Band bottom of a body-centred tetragonal array of antidots with space group I4₁

A particle in the infinite continuum has H = −∇²/(4π²) + V. The cell is spanned by perpendicular vectors of lengths 1, 1 and 1.25, with the extra translation (1/2, 1/2, 1/2). With centres in fractional coordinates, V = 4 in balls of radius 0.19 centred at (0.05, 0.3, 1/8), (0.2, 0.05, 7/8), (0.3, 0.45, 3/8) and (0.45, 0.2, 5/8); and V = 0 elsewhere. Bound its least energy E₀.

Bounds are rounded outwards (lower ones down, upper ones up), and each term in a sum's upper bound is rounded up. Percentage widths come from the printed numbers.

The balls fill f = 8×(4π/3)×0.19³/1.25 ≈ 0.18388 of the cell. So ⟨V⟩ ≈ 0.7355, its variance is σ² ≈ 2.4011, and 0 ≤ E₀ ≤ 0.736. Wave vectors are listed in the reciprocal basis, so exp(2πi G·r) is periodic for integers G = (h, j, l) with h + j + l even, and |G|² = h² + j² + 0.64l². The ground state is periodic, and every wave but the constant has kinetic energy t = |G|² ≥ 1.64. Temple's bound is ⟨V⟩ − σ²/(1.64 − ⟨V⟩) ≥ −1.92, no better than min V. Capping all those t at 1.64 lowers H to 1.64 + V minus 1.64 times the projector on the constant. So E is a lower bound if 1.64 + V − E is positive, with harmonic mean at least 1.64. At E = 0.222 that mean is 1/(0.18388/5.418 + 0.81612/1.418) ≈ 1.6407.

The Fourier coefficients are V(G) = V f F S, where F = 3(sin x − x cos x)/x³ at x = 2π|G| × radius, and S is the mean of exp(−2πi G·r) over the centres. Let w sum |V(G)|² over a set of equivalent G, so that by Parseval the w total σ². Among the first shells, it vanishes for (0, 0, 2) and (2, 0, 0). Off the constant, H ≥ t, so by the Schur complement any E below 1.64 with Σ w/(t − E) ≤ ⟨V⟩ − E is a lower bound. Try E = 0.013, with F and w calculated from unrounded values:

G | count | t | x | F | S | w | w/(t − 0.013) ≤
(1, 0, 1) | 8 | 1.64 | 1.53 | 0.785 | 0.446 − 0.227i | 0.6667 | 0.4098
(1, 1, 0) | 4 | 2 | 1.69 | 0.742 | −0.294 | 0.103 | 0.0519
(1, 1, 2) | 8 | 4.56 | 2.55 | 0.484 | 0.294i | 0.0876 | 0.0193
(2, 1, 1) | 8 | 5.64 | 2.84 | 0.396 | −0.622 − 0.050i | 0.26392 | 0.0470
(1, 2, 1) | 8 | 5.64 | 2.84 | 0.396 | −0.317 + 0.099i | 0.0747 | 0.0133
(2, 0, 2) | 8 | 6.56 | 3.06 | 0.329 | −0.809i | 0.3058 | 0.0468

The remaining 0.8994, or 37% of σ², has t ≥ 6.76 and adds at most 0.1334. The total, 0.7215, is under ⟨V⟩ − E ≥ 0.7225, so E₀ ≥ 0.013, which is worse than 0.222.

Now keep all waves below t = Λ, and write [g] for a function's matrix in them. Schur's bound subtracts ([V²] − [V]²)/(Λ − E) from [V]. Capping the kinetic energy at Λ replaces [V] by [1/(Λ + V − E)]⁻¹ − Λ + E, since a positive g is at least [1/g]⁻¹. Either way, E is a lower bound if t plus that matrix has no eigenvalue below E.

waves | Λ | Ritz (upper) | Schur | capped | width/(⟨V⟩ − E₀) | time
1 | 1.64 | 0.74 | −0.43 | 0.22 | 143% | 5 ms
15 | 4 | 0.42 | 0.22 | 0.31 | 30% | 6 ms
59 | 8 | 0.379 | 0.338 | 0.348 | 8.5% | 18 ms
161 | 16 | 0.377 | 0.358 | 0.361 | 4.4% | 0.1 s
395 | 29 | 0.3720 | 0.3660 | 0.3664 | 1.5% | 0.9 s
1001 | 52.8 | 0.3711 | 0.3684 | 0.3685 | 0.71% | 13 s

So 0.3685 ≤ E₀ ≤ 0.3711. The table's percentages take ⟨V⟩ − E₀ as 0.3644. From 161 waves on, the width falls about as Λ^−1.5. The Ritz state has kinetic energy 0.19, and 4.4% of its weight in the balls, which fill 18%.

Second-order perturbation theory has Σw/t ≈ 0.4065 + 0.0515 + 0.0192 + 0.0468 + 0.0132 + 0.0466, plus at most 0.1331. Its energy, in [0.018, 0.152], is provably too low.

At other strengths:

V scaled by | ⟨V⟩ | capped, one wave | E₀ from 395 waves
−1 | −0.736 | −2.793 | [−1.606, −1.575]
0.25 | 0.184 | 0.119 | [0.1493, 0.1501]
1 | 0.736 | 0.222 | [0.3664, 0.3720]
4 | 2.942 | 0.277 | [0.562, 0.586]